Testing six moments of three qubits

X, Y, Z are Pauli matrices. Does any state have these means?
  (a) ⟨Z₁⟩ = 0.6, ⟨X₁X₂⟩ = 0.4, ⟨X₂Z₃⟩ = −0.8, ⟨Y₁Y₂⟩ = 0.6, ⟨Z₁Z₂⟩ = 0, ⟨X₁Z₂Z₃⟩ = −0.4
  (b) ⟨Z₁⟩ = 0.8, ⟨X₁X₂⟩ = 0, ⟨X₂Z₃⟩ = 0.2, ⟨Y₁Y₂⟩ = 0.1, ⟨Z₁Z₂⟩ = −1, ⟨X₁Z₂Z₃⟩ = −0.2
  (c) ⟨Z₁⟩ = −0.3, ⟨X₁X₂⟩ = 0.7, ⟨X₂Z₃⟩ = 0.7, ⟨Y₁Y₂⟩ = 0.6, ⟨Z₁Z₂⟩ = −0.4, ⟨X₁Z₂Z₃⟩ = 0.3
  (d) ⟨Z₁⟩ = −0.4, ⟨X₁X₂⟩ = 0.7, ⟨X₂Z₃⟩ = −0.8, ⟨Y₁Y₂⟩ = −0.6, ⟨Z₁Z₂⟩ = 0.3, ⟨X₁Z₂Z₃⟩ = −0.1

(a) For A = x₁ + x₂·Z₁Z₂ + x₃·iX₁Y₂ + x₄·Y₁Y₂ + x₅·X₂Z₃ with real x, every state has ⟨A†A⟩ = xᵀMx ≥ 0. Here Mᵢⱼ is the real part of ⟨Oᵢ†Oⱼ⟩, for the operators O in A:
  M₁₁ = 1; M₁₂ = ⟨Z₁Z₂⟩; M₁₃ = 0; M₁₄ = ⟨Y₁Y₂⟩; M₁₅ = ⟨X₂Z₃⟩
  M₂₂ = 1; M₂₃ = 0; M₂₄ = −⟨X₁X₂⟩; M₂₅ = 0
  M₃₃ = 1; M₃₄ = ⟨Z₁⟩; M₃₅ = −⟨X₁Z₂Z₃⟩
  M₄₄ = 1; M₄₅ = 0
  M₅₅ = 1
With the given numbers, M = [[1, 0, 0, 0.6, −0.8], [0, 1, 0, −0.4, 0], [0, 0, 1, 0.6, 0.4], [0.6, −0.4, 0.6, 1, 0], [−0.8, 0, 0.4, 0, 1]]. No principal 2 × 2 minor is negative. Completing squares,
  5xᵀMx = (1/5)(5x₂ − 2x₄)² + (1/5)(5x₁ + 3x₄ − 4x₅)² + (3/20)(5x₃ + 4x₄ + 4x₅)² + (1/20)(5x₃ − 4x₅)² − (7/5)x₅².

The squared forms are independent, so a negative coefficient makes xᵀMx negative for some x, and no state has these means. For example, A = 3 − Z₁Z₂ + iX₁Y₂ − 2Y₁Y₂ + 2X₂Z₃ demands 19 − 6⟨Z₁Z₂⟩ − 12⟨Y₁Y₂⟩ + 12⟨X₂Z₃⟩ − 4⟨X₁X₂⟩ − 4⟨Z₁⟩ − 4⟨X₁Z₂Z₃⟩ ≥ 0, but 19 − 12·0.6 + 12·(−0.8) − 4·0.4 − 4·0.6 − 4·(−0.4) = −0.2.

(b) With the given numbers, M = [[1, −1, 0, 0.1, 0.2], [−1, 1, 0, 0, 0], [0, 0, 1, 0.8, 0.2], [0.1, 0, 0.8, 1, 0], [0.2, 0, 0.2, 0, 1]]. Completing squares,
  10xᵀMx = 10(−x₁ + x₂)² + (2/5)(5x₃ + 4x₄ + x₅)² + (1/90)(5x₁ + 18x₄ − 8x₅)² + (1/180)(11x₁ + 40x₅)² − (19/20)x₁².

No state has these means: A = 2 + 2Z₁Z₂ + iX₁Y₂ − Y₁Y₂ − X₂Z₃ demands 11 + 8⟨Z₁Z₂⟩ − 4⟨Y₁Y₂⟩ − 4⟨X₂Z₃⟩ + 4⟨X₁X₂⟩ − 2⟨Z₁⟩ + 2⟨X₁Z₂Z₃⟩ ≥ 0, but 11 + 8·(−1) − 4·0.1 − 4·0.2 − 2·0.8 + 2·(−0.2) = −0.2.

(c) With the given numbers, M = [[1, −0.4, 0, 0.6, 0.7], [−0.4, 1, 0, −0.7, 0], [0, 0, 1, −0.3, −0.3], [0.6, −0.7, −0.3, 1, 0], [0.7, 0, −0.3, 0, 1]]. Completing squares,
  10xᵀMx = (1/10)(−4x₁ + 10x₂ − 7x₄)² + (1/10)(10x₃ − 3x₄ − 3x₅)² + (1/210)(42x₁ + 16x₄ + 35x₅)² + (1/2940)(−107x₄ + 98x₅)² − (179/196)x₄².

No state has these means: A = 4 − Z₁Z₂ − 2iX₁Y₂ − 3Y₁Y₂ − 3X₂Z₃ demands 39 − 8⟨Z₁Z₂⟩ − 24⟨Y₁Y₂⟩ − 24⟨X₂Z₃⟩ − 6⟨X₁X₂⟩ + 12⟨Z₁⟩ − 12⟨X₁Z₂Z₃⟩ ≥ 0, but 39 − 8·(−0.4) − 24·0.6 − 24·0.7 − 6·0.7 + 12·(−0.3) − 12·0.3 = −0.4.

(d) With the given numbers, M = [[1, 0.3, 0, −0.6, −0.8], [0.3, 1, 0, −0.7, 0], [0, 0, 1, −0.4, 0.1], [−0.6, −0.7, −0.4, 1, 0], [−0.8, 0, 0.1, 0, 1]]. Completing squares,
  10xᵀMx = (1/10)(3x₁ + 10x₂ − 7x₄)² + (1/10)(10x₃ − 4x₄ + x₅)² + (1/350)(−39x₁ + 35x₄ + 4x₅)² + (1/36400)(416x₁ − 661x₅)² − (447/208)x₅².

No state has these means: A = 3 + Z₁Z₂ + iX₁Y₂ + 3Y₁Y₂ + 2X₂Z₃ demands 24 + 6⟨Z₁Z₂⟩ + 18⟨Y₁Y₂⟩ + 12⟨X₂Z₃⟩ − 6⟨X₁X₂⟩ + 6⟨Z₁⟩ − 4⟨X₁Z₂Z₃⟩ ≥ 0, but 24 + 6·0.3 + 18·(−0.6) + 12·(−0.8) − 6·0.7 + 6·(−0.4) − 4·(−0.1) = −0.8.